Boundary terms in a cluster bound for the Hubbard model with exchange on a chain with triangles, four-rings, pentagons and four sites per cell at n = 1

Spin-½ electrons move on an infinite one-dimensional lattice with sites A, B, C and D in each cell. Each cell's bonds, with the far end's cell offset in brackets, are of five types:
  α: A–B
  β: A–C, B–C
  γ: B–D, D–A(1)
  δ: C–C(1)
  ζ: D–D(1)
Coordination numbers are 3 for A and B, and 4 for C and D.

  H = Σ_bonds [−t T_ij + J S_i·S_j] + Σ_sites U d_i,

with T_ij = Σ_σ (c†_iσ c_jσ + h.c.), n_i = n_i↑ + n_i↓, d_i = n_i↑ n_i↓ and S_i the spin at i. Here t = 1, J = 2 and U = 8. There is n = 1 electron per site, and e is the ground-state energy per site.

Take the cluster C0 D0 A1 B1 C1 D1, with sites numbered 1 to 6 in that order. Sites are named by position, so B1 is site B of cell 1. Which equalities between the means of equivalent operators raise its lower bound on e most, starting from equal weights?

Bounds are rounded outwards (lower ones down, upper ones up). Gaps and percentages come from the printed numbers.

Averaging a ground state over the lattice's symmetries keeps its energy and gives equivalent terms equal means. The equivalent sites are A ~ B. So if a cluster operator h has the same total coefficient, for each type of term, as one cell of H − μ Σ n_i, then 4e − 4μ = ⟨h⟩, which is at least the lowest level λ of h over all sectors of particle number and Sᶻ. Each bound has its own best μ, and a cluster's means refer to a mixture of the lowest states of h with the right density. The cluster has the bonds α 34, β 35 45, γ 23 46, δ 15, ζ 26. Equal weights give
  h = −(T_15 + T_23 + T_26 + T_34 + T_35 + T_45 + T_46) + 8(d_3 + d_4) + 4(d_1 + d_2 + d_5 + d_6) + 2(S_1·S_5 + S_2·S_3 + S_2·S_6 + S_3·S_4 + S_3·S_5 + S_4·S_5 + S_4·S_6) − μ[(n_3 + n_4) + 0.5(n_1 + n_2 + n_5 + n_6)],
and e ≥ −1.9380 at μ ≈ 4.61. The largest sector has 400 states.

Upper bounds come from trial states. Uncorrelated sites, filled at random so as to minimize just the on-site terms, have energy 0. A Hartree–Fock state in a doubled cell (local spins up to 0.47, hardly any net spin) gives e ≤ −0.9827. Matrix-product states of bond dimension 16, 40 and 100 give e ≤ −1.2899, −1.3408 and −1.3568. A gap is the distance from a lower bound to −1.3568, relative to the energy 1.3568 gained over the uncorrelated sites.

If operators F and G are equivalent in the lattice, a multiple of F − G may be added to h, and the best one forces ⟨F⟩ = ⟨G⟩. We write X_ij = Σ_σ (c†_iσ c_jσ + h.c.) n_i,−σ, Y_ij = Σ_σ (c†_iσ c_jσ + h.c.)(n_i,−σ − n_j,−σ)² and S_ij = ½ c†_i σ c_j + h.c. (σ being the Pauli matrices). For the five types of operator whose means disagree most, among simple ones on up to three orbitals, imposing just the most violated relation gives
  S_5·S_6 − S_1·S_2, with mean 0.091: e ≥ −1.9122;
  n_1 S_2·S_5 − n_5 S_1·S_2, with mean 0.091: e ≥ −1.9339;
  n_1 T_25 − n_5 T_12, with mean 0.062: e ≥ −1.9374;
  T_25 − T_12, with mean 0.055: e ≥ −1.9373;
  S_1·S_25 − S_5·S_12, with mean 0.054: e ≥ −1.9365.
Each step below makes such trials and keeps the best, reoptimizing all coefficients. An arrow is a translation, and ~ another symmetry.
step | F | G | their sites | ⟨F⟩, ⟨G⟩ before | both after | lower bound | its rise as a share of the starting gap
1 | S_5·S_6 | S_1·S_2 | C1 D1 → C0 D0 | 0.039, −0.052 | 0.003 | −1.9122 | 4.4%
2 | X_56 | X_12 | C1 D1 → C0 D0 | 0.022, −0.022 | 0.003 | −1.9114 | 0.1%
3 | n_6 T_45 | n_2 T_35 | D1 B1 C1 ~ D0 A1 C1 | 0.229, 0.189 | 0.208 | −1.9111 | 0.1%
4 | Y_12 | Y_56 | C0 D0 → C1 D1 | −0.005, −0.027 | −0.018 | −1.9108 | 0.1%

Steps 1, 2, 3 and 4 bring in operators that h did not contain. Rounded to three decimals, the final certificate, at μ = 4.815, adds to h
  2.35(S_5·S_6 − S_1·S_2) + 0.251(X_56 − X_12) + 0.054(n_6 T_45 − n_2 T_35) + 0.099(Y_12 − Y_56).
With 0, 1, 2, … electrons the lowest levels are about 0.00, −6.63, −13.27, −16.68, −20.70, −24.02, −26.903, −24.86, −22.76, −19.12, −16.07, −11.19, −6.52. The proved minimum gives e ≥ [−26.9030 + 4.815 × 4]/4 ≥ −1.9108.

Optimizing the weights of H's terms imposes 10 relations and gives −1.9295. Whole families, with P_ij = c†_i↑ c†_i↓ c_j↓ c_j↑ + h.c. and R_kij = c†_k↑ c†_k↓ (c_i↓ c_j↑ + c_j↓ c_i↑) + h.c., add to that:
family | more relations | lower bound | share of that gap closed
+ S_i·S_j | 3 | −1.9063 | 4.1%
+ n_k S_i·S_j | 15 | −1.9064 | 4.0%
+ X_ij | 13 | −1.9259 | 0.6%
+ T_ij | 3 | −1.9282 | 0.2%
+ n_k T_ij | 15 | −1.9283 | 0.2%
+ R_kij | 15 | −1.9287 | 0.1%
+ d_k T_ij | 15 | −1.9287 | 0.1%
+ Y_ij | 5 | −1.9287 | 0.1%
+ S_k·S_ij | 15 | −1.9289 | 0.1%
+ the families on up to two orbitals together | 52 | −1.8975 | 5.6%
The first eight families' largest mismatches at the optimized weights are S_2·S_5 0.037 against S_1·S_2 −0.047; n_1 S_2·S_5 0.037 against n_5 S_1·S_2 −0.047; X_25 −0.013 against X_21 −0.063; T_25 −0.011 against T_12 −0.091; n_1 T_25 0.009 against n_5 T_12 −0.089; R_512 −0.002 against R_125 −0.020; d_1 T_25 0.007 against d_5 T_12 −0.009; Y_25 −0.007 against Y_12 −0.062.
The families P_ij, d_k S_i·S_j, n_i n_j, n_i d_j, d_i d_j and n_k n_i n_j, with 47 relations in all, gain next to nothing alone and have no row. The last row took 9 s from a warm start, and the four chosen relations reach 67% of its gain over their starting point.

The gap 0.5407 of the best bound splits among the terms of H by the difference of their uncertified means:
term | coefficient per site | mean in the bound | in the best trial state | part of the gap
d_i on A and B | 4 | 0.0270 | 0.0238 | −0.013
d_i on C | 2 | 0.0550 | 0.0328 | −0.044
d_i on D | 2 | 0.0410 | 0.0288 | −0.024
T_ij on α bonds | −0.25 | 0.4708 | 0.4925 | −0.005
S_i·S_j on α bonds | 0.5 | −0.4714 | −0.4321 | 0.020
T_ij on β bonds | −0.5 | 0.1624 | 0.2282 | −0.033
S_i·S_j on β bonds | 1 | −0.0034 | −0.0727 | −0.069
T_ij on γ bonds | −0.5 | 0.5398 | 0.4078 | 0.066
S_i·S_j on γ bonds | 1 | −0.4450 | −0.3488 | 0.096
T_ij on δ bonds | −0.25 | 1.1901 | 0.4562 | 0.183
S_i·S_j on δ bonds | 0.5 | −0.6609 | −0.3689 | 0.146
T_ij on ζ bonds | −0.25 | 0.7553 | 0.2943 | 0.115
S_i·S_j on ζ bonds | 0.5 | −0.4558 | −0.2492 | 0.103

Result: −1.8975 ≤ e ≤ −1.3568, a gap of 40%. The lower bound comes from adding the families on up to two orbitals together, by a separate certificate that is not shown. The best mean-field energy found, −0.9827, is too high by 0.3741 to 0.9148.